Ground-state phase diagram of the hard-core lattice gas on the cubic lattice of linked octahedra

The infinite cubic lattice of linked octahedra consists of the integer points (x, y, z) with exactly two coordinates divisible by 3, with metric R² = x² + y² + z². Each site has an occupation n = 0 or 1, and H = Σ V nᵢnⱼ − Σ μ nᵢ, counting each pair once, with couplings labelled by symmetry class. No two particles may form a pair of class 1 or 2.

class | R² | example | pairs per site
1 | 1 | (1,0,0) to (2,0,0) | 1/2
2 | 2 | (1,0,0) to (0,1,0) | 2
3 | 4 | (−1,0,0) to (1,0,0) | 1/2
4 | 5 | (2,0,0) to (0,1,0) | 4

Bound the ground-state energy per site, E₀, for all real V₃, V₄ and μ.

With spatial averages θ = ⟨n⟩ and P = ⟨nᵢnⱼ⟩, the energy per site is E = −μθ + (1/2)V₃P₃ + 4V₄P₄. An inequality that holds in every state of a small cluster can be averaged over all the cluster's symmetry images. That makes it a linear constraint on these moments in any configuration, periodic or not. Below, a, b, c, … are the values on a cluster's sites, in order, and brackets give the classes of their pairs.

On the pair a (−1,0,0), b (1,0,0) [in class 3], L₁ = ⟨a(1−b)⟩ = θ − P₃ ≥ 0.
On the triangle a (2,0,0), b (0,1,0), c (0,0,1) [bc excluded; ab, ac in class 4], the integer N = b+c−a has ⟨N⟩ = θ and ⟨N²⟩ = 3θ − 4P₄, so N(N−1) ≥ 0 gives L₂ = θ − 2P₄ ≥ 0.
On the tetrahedron a (1,0,0), b (2,0,0), c (0,1,0), d (0,0,1) [ab, ac, ad, cd excluded; bc, bd in 4], N = a+b+c+d has ⟨N⟩ = 4θ and ⟨N²⟩ = 4θ + 4P₄, so (N−1)(N−2) ≥ 0 gives L₃ = 1 − 4θ + 2P₄ ≥ 0.
On a (0,−1,0), b (−1,0,0), c (1,0,0), d (0,1,0), e (0,0,2) [ab, ac, bd, cd excluded; ad, bc in 3; ae, be, ce, de in 4], N = a+b+c+d−e has ⟨N⟩ = 3θ and ⟨N²⟩ = 5θ + 4P₃ − 8P₄, so N(N−1) ≥ 0 gives L₄ = θ + 2P₃ − 4P₄ ≥ 0.
On the regular octahedron a (0,0,−1), b (0,−1,0), c (−1,0,0), d (1,0,0), e (0,1,0), f (0,0,1) [ab, ac, ad, ae, bc, bd, bf, ce, cf, de, df, ef excluded; af, be, cd in 3], N = a+b+c+d+e+f has ⟨N⟩ = 6θ and ⟨N²⟩ = 6θ + 6P₃, so (N−1)(N−2) ≥ 0 gives L₅ = 1 − 6θ + 3P₃ ≥ 0.
On a (0,0,−1), b (0,−1,0), c (1,0,0), d (2,0,0), e (0,1,0), f (0,0,1) [ab, ac, ae, bc, bf, cd, ce, cf, ef excluded; af, be in 3; ad, bd, de, df in 4], N = a+b+c+d+e+f has ⟨N⟩ = 6θ and ⟨N²⟩ = 6θ + 4P₃ + 8P₄, so (N−1)(N−2) ≥ 0 gives L₆ = 1 − 6θ + 2P₃ + 4P₄ ≥ 0.

These, with the obvious P₃ ≥ 0 and P₄ ≥ 0, enclose a polytope with 7 vertices. As E is linear, its least value at a vertex bounds E₀ from below.

vertex | k with Lₖ = 0 | θ | P₃ | P₄ | E
I | 5, 6 | 1/6 | 0 | 0 | −μ/6
II | 1, 2, 4 | 0 | 0 | 0 | 0
III | 1, 2, 3, 5 | 1/3 | 1/3 | 1/6 | (V₃ + 4V₄ − 2μ)/6
IV | 4, 5 | 1/6 | 0 | 1/24 | (V₄ − μ)/6
V | 1, 3, 6 | 1/4 | 1/4 | 0 | (V₃ − 2μ)/8
VI | 2, 4, 5 | 2/9 | 1/9 | 1/9 | (V₃ + 8V₄ − 4μ)/18
VII | 3, 5, 6 | 5/18 | 2/9 | 1/18 | (2V₃ + 4V₄ − 5μ)/18

Periodic structures realize these:
I: particles only where z ≡ 2 mod 3 (6-site cell, space group P4mm).
II: the empty lattice.
III: particles only at (0,0,−1), (0,2,0), (0,0,1), (0,1,3), with periods (3,3,0), (3,0,3), (0,3,3) (12-site cell, space group I4/mcm).
IV: particles only at (0,0,1), (0,1,3), with periods (3,3,0), (3,0,3), (0,3,3) (12-site cell, space group Ima2).
V: particles only at (0,0,−1), (3,1,0), (1,3,0), (0,0,1), (2,0,3), (0,2,3), with periods (3,3,3), (3,−3,3), (−3,3,3) (24-site cell, space group Im-3m).
VI: particles only at (0,0,−4), (0,0,1), (0,3,1), (−1,0,3), (1,0,3), (0,2,3), (0,4,3), (0,0,5), with periods (3,3,0), (3,−3,0), (3,0,9) (36-site cell, space group I4/mcm).

No structure was found for VII, so the bounds do not meet everywhere. At μ = 32, V₃ = 20, V₄ = 3, for example, VII and V give −6 ≤ E₀ ≤ −11/2, a gap of 9.1% of the range of the realized vertices' energies, −11/2 to 0. A structure found away from the vertices narrows this gap. A realized vertex is a ground state wherever no adjacent vertex (in brackets) is lower:
I: μ ≥ 0 (II), V₄ ≥ 0 (IV), 3V₃ ≥ 2μ (V), V₃ + 2V₄ ≥ μ (VII).
II: μ ≤ 0 (I), V₃ + 4V₄ ≥ 2μ (III), V₄ ≥ μ (IV), V₃ ≥ 2μ (V), V₃ + 8V₄ ≥ 4μ (VI).
III: 2μ ≥ V₃ + 4V₄ (II), 2μ ≥ V₃ + 16V₄ (V), μ ≥ V₃ + 2V₄ (VI), μ ≥ V₃ + 8V₄ (VII).
IV: V₄ ≤ 0 (I), μ ≥ V₄ (II), V₃ + 5V₄ ≥ μ (VI).
V: 2μ ≥ 3V₃ (I), 2μ ≥ V₃ (II), V₃ + 16V₄ ≥ 2μ (III), 16V₄ ≥ V₃ + 2μ (VII).
VI: 4μ ≥ V₃ + 8V₄ (II), V₃ + 2V₄ ≥ μ (III), μ ≥ V₃ + 5V₄ (IV).

The last table starts from the box in which each moment has its own range, and admits the Lₖ by cluster size. It counts the region's vertices and those that a structure realizes. The searches whose results were kept took 0.02 s, with candidate clusters and inequalities already listed.

inequalities | vertices | realized | relative volume
none | 8 | 1 | 518
up to 2 sites | 6 | 1 | 259
up to 3 sites | 5 | 1 | 86.4
up to 4 sites | 5 | 3 | 2.10
up to 5 sites | 6 | 3 | 1.76
up to 6 sites | 7 | 6 | 1.00